Closed-form bounds for m-divinylbenzene in the Hubbard model

The molecule is C₁₀H₁₀, with the SMILES C=Cc1cccc(C=C)c1. Its 10 carbons, numbered in that order, have one π orbital each, and the 10 bonds are 1–2–…–9, 3–10 and 7–10. The Hamiltonian is H = −t Σ hᵢⱼ + U Σ nᵢ↑nᵢ↓, where hᵢⱼ = Σσ (c†ᵢσ cⱼσ + h.c.) hops along a bond. Here t = 1 and U = 2.4, so energies are in units of t.

We bracket E₀, the lowest energy of this finite lattice model with 10 π electrons, from the bond graph and its spectrum. Working figures are rounded, while bounds come from interval arithmetic.

Bounds are rounded outwards (lower ones down, upper ones up), and working figures to the nearest. Gaps and percentages come from the printed bounds, and a percentage after “at least” is rounded down.

The graph is bipartite, with the five atoms 1, 3, 5, 7 and 9 on one sublattice and five on the other, so by Lieb's theorem the ground state has spin 0. Its adjacency matrix A has no zero eigenvalues, and the eigenvalues are ±x, where y = x² solves y⁵ − 10y⁴ + 33y³ − 44y² + 23y − 4 = 0. So x = 2.2216, 1.6180, 1.2399, 0.7261 and 0.6180. Dropping the repulsion gives E₀ ≥ −2Σx ≥ −12.848.

Langer and Mattis's bound splits H − 6 by spin, into two copies of Tσ + 0.6Σsᵢ(nᵢσ − ½), where Tσ is one spin's hopping and sᵢ = 2nᵢ,−σ − 1 = ±1 is conserved. With s the diagonal matrix of those signs, each is at least −½tr√(A² + 0.36 − 0.6(As + sA)). Changing sign on one sublattice reverses only the last term, so by concavity it can be dropped:
E₀ ≥ 6 − tr√(A² + 0.36) ≈ 6 − 2(2.3012 + 1.7257 + 1.3774 + 0.9419 + 0.8614) = −8.4152, and the certified bound is E₀ ≥ −8.416.

Counting closed walks avoids the eigenvalues. From tr A² = 20, Jensen's inequality gives E₀ ≥ 6 − 10√(2 + 0.36) ≥ −9.363. The graph has 10 bonds, 12 two-bond paths, 14 three-bond paths, two three-armed stars and one 6-cycle, so tr A⁴ = 2×10 + 4×12 = 68 and tr A⁶ = 2×10 + 12×12 + 6×14 + 12×2 + 12×1 = 284. The Gauss rule with these moments of y = x² has nodes at the roots of 35y² − 185y + 132, 0.8503 and 4.4354, with weights 6.7931 and 3.2069. It can only overestimate √(y + 0.36), whose fourth derivative is negative, so E₀ ≥ −8.496, which recovers 92% of the 0.947 that Jensen lost.

For upper bounds, let the two spins fill the negative levels of −A with opposite staggered potentials ±Δ. At Δ = 0.5, with ω = √(x² + Δ²), each eigenvalue ±x contributes −x²/ω to the hopping energy and Δ/ω to the total staggered moment.

x | eigenvalues | ω | x²/ω | Δ/ω
2.2216 | 2 | 2.277 | 2.168 | 0.220
1.6180 | 2 | 1.693 | 1.546 | 0.295
1.2399 | 2 | 1.337 | 1.150 | 0.374
0.7261 | 2 | 0.882 | 0.598 | 0.567
0.6180 | 2 | 0.795 | 0.480 | 0.629

The hopping energy is −11.884, and the moment per atom is m = 0.4170. Each atom's double occupancy is (1 − mᵢ²)/4, and uneven moments only lower the total, so this spin-density wave's repulsion is at most 6(1 − m²) ≈ 4.957, and E₀ ≤ −6.926. A self-consistent unrestricted determinant reaches −6.962, with |n↑ − n↓| = 0.60 (1, 9), 0.46 (2, 8), 0.42 (10), 0.39 (4, 6), 0.34 (5) and 0.29 (3, 7) on the atoms in brackets.

The free determinant Φ can also be mixed with Σ(nᵢ↑ − ½)(nᵢ↓ − ½)Φ. Φ's bond orders pᵢⱼ = (sign A)ᵢⱼ are 0.912 (1–2), 0.405 (2–3), 0.603 (3–4), 0.621 (3–10) and 0.671 (4–5) up to symmetry. Before rounding, they have Σp⁴ = 2.447 over all pairs and Σp³ = 3.171 over bonds. By Wick's theorem the new state has norm² v = (10 + 2×2.447)/16 = 0.931, and lies (12.847 + 2×3.171)/(4v) = 5.153 above Φ. This two-state mixture has about −6.847 + 2.5765 − √(2.5765² + 5.76v), and gives E₀ ≤ −7.734.

With the two-state mixture, −8.416 ≤ E₀ ≤ −7.734, a gap of 8.8% of that state's binding energy from separate atoms. A Lanczos vector over 63,504 determinants reaches −7.974, so at least 35% of that gap is on the upper side. The ground state is also a trial state at any other U′, with energy E₀ + (U′ − 2.4)D, where D = Σ⟨nᵢ↑nᵢ↓⟩. Langer and Mattis's bound is −10.645 at U′ = 1 and −6.266 at U′ = 4.5, so (−6.266 + 7.974)/2.1 ≤ D ≤ (−7.974 + 10.645)/1.4. The mean double occupancy D/10 therefore lies between 0.081 and 0.191.